Consistent marginals for the spin-(½, 1) Heisenberg ladder with second-neighbour leg bonds

Each cell n ∈ ℤ has spins aₙ and bₙ of lengths ½ and 1 (ħ = 1), and

H = Σₙ [aₙ·aₙ₊₁ + bₙ·bₙ₊₁ + 2 aₙ·bₙ + 1.5 (aₙ·aₙ₊₂ + bₙ·bₙ₊₂)].

Bound the ground-state energy per cell, e, by requiring a cluster's density matrix to look translation invariant.

Gaps and percentages come from the printed, rounded numbers, unless stated otherwise.

On the consecutive sites a₁, b₁, a₂, b₂, a₃, b₃ (written a₁…b₃), sharing each term equally among its copies gives

K = (1/2) (a₁·a₂ + a₂·a₃ + b₁·b₂ + b₂·b₃) + (2/3) (a₁·b₁ + a₂·b₂ + a₃·b₃) + (3/2) (a₁·a₃ + b₁·b₃),

whose translates add up to H. The lowest sectors of K begin at −5.1563 for total spin ½ (13 multiplets), −4.141 for 3/2 (17) and −2.511 for 5/2 (12). So e ≥ −5.157 (bounds are verified and rounded outwards). Averaged over translations, the true state has the same reduced density matrix (marginal) on a₁…b₂ and a₂…b₃, and minimizing ⟨K⟩ under that condition raises the bound to −4.888. To see what matters, each row below requires one more operator to have the same mean on all its copies in the cluster. Each was picked for its gain and simplicity, from up to 13 tried at that step.

operator | copies' means in the previous optimal density matrix | e ≥ | part of the full gain so far | lost if only this row is dropped (from unrounded values)
aₙ·bₙ | −0.54, −0.99, −0.54 | −4.914 | 90% | 92%
bₙ·aₙ₊₁ | 0.040, 0.073 | −4.913 | 91% | 0.9%
aₙ·bₙ₊₁ | 0.072, 0.009 | −4.898 | 96% | 0.9%
{aₙ·bₙ, bₙ·aₙ₊₁} (anticommutator) | −0.033, −0.057 | −4.898 | 96% | 2%
{aₙ·bₙ₊₁, bₙ₊₁·aₙ₊₁} (anticommutator) | −0.075, −0.028 | −4.893 | 98% | 2%

The multipliers of these conditions add terms that cancel between translates. Rounded, they give the certificate

K′ = 0.5 a₁·a₂ + 0.5 a₂·a₃ + 0.5 b₁·b₂ + 0.5 b₂·b₃ + a₁·b₁ + a₃·b₃ + 1.5 a₁·a₃ + 1.5 b₁·b₃ − 0.25 b₁·a₂ + 0.25 b₂·a₃ + 0.25 a₁·b₂ − 0.25 a₂·b₃ + 0.25 {a₁·b₁, b₁·a₂} − 0.25 {a₂·b₂, b₂·a₃} − 0.25 {a₁·b₂, b₂·a₂} + 0.25 {a₂·b₃, b₃·a₃}.

The lowest sectors of K′ begin at −4.8973 for total spin ½, −4.871 for 3/2 and −3.253 for 5/2. So e ≥ −4.898. The last row's −4.893 uses the multipliers before rounding, and the full −4.888 uses all the conditions, in separate certificates.

Matrix-product states of bond dimension χ give e ≤ −3.324 (χ = 2), −3.623 (χ = 4), −3.789 (χ = 8), −3.873 (χ = 16) and −3.915 (χ = 32). The best product state found has −2.979, so the correlation energy is about 0.936. The table's three lower bounds impose no condition, equal means for the terms of H, and equal marginals. The gap from the third to −3.915 is given relative to the correlation energy.

best cluster tried of each length | states | no condition | terms of H | marginals | gap | time
a₁…b₃ | 216 | −5.157 | −4.914 | −4.888 | 104% | 0.4 s
a₁…a₄ | 432 | −4.927 | −4.900 | −4.863 | 101% | 0.1 s
a₁…b₄ | 1296 | −5.027 | −4.896 | −4.863 | 101% | 0.4 s
b₁…b₅ | 3888 | −4.542 | −4.300 | −4.219 | 32% | 5 s

Hence −4.219 ≤ e ≤ −3.915. The lower bound comes from the marginals on b₁…b₅, by a separate certificate that is not printed. On b₁…b₅, operators outside H close 21% of the gap left at −4.300.

uncertified mean (a selection) | optimum on 6 spins | on 9 | trial state
aₙ·aₙ₊₁ | −0.034 | −0.038 | −0.043
bₙ·bₙ₊₁ | −0.041 | −0.157 | −0.138
aₙ·bₙ | −0.701 | −0.729 | −0.799
aₙ·aₙ₊₂ | −0.514 | −0.399 | −0.276
bₙ·bₙ₊₂ | −1.760 | −1.310 | −1.148
bₙ·aₙ₊₁ | 0.029 | 0.064 | 0.060
aₙ·bₙ₊₁ | 0.029 | 0.056 | 0.061
{aₙ·bₙ, bₙ·aₙ₊₁} | −0.022 | −0.082 | −0.076

The optimum has entropy 1.92 bits on a₁…b₃ but 3.81 on a₁…b₂, a drop that no translation-invariant state can have. On b₁…b₅ the drop is 0.54 bits.

With coefficient g on O = aₙ·aₙ₊₂ + bₙ·bₙ₊₂, equal marginals within a₁…b₄ and freshly optimized trial states with χ ≤ 16 give:

g | e ≥ | e ≤ | product state | gap | ⟨O⟩ at the optimum | in the trial state
0.375 | −2.925 | −2.906 | −1.885 | 1.9% | 0.381 | 0.348
0.75 | −3.281 | −3.002 | −2.146 | 33% | −1.852 | −0.747
1.5 | −4.863 | −3.872 | −2.979 | 111% | −2.315 | −1.408
2.25 | −6.689 | −4.999 | −3.882 | 151% | −2.526 | −1.572
3 | −8.623 | −6.206 | −4.802 | 172% | −2.620 | −1.643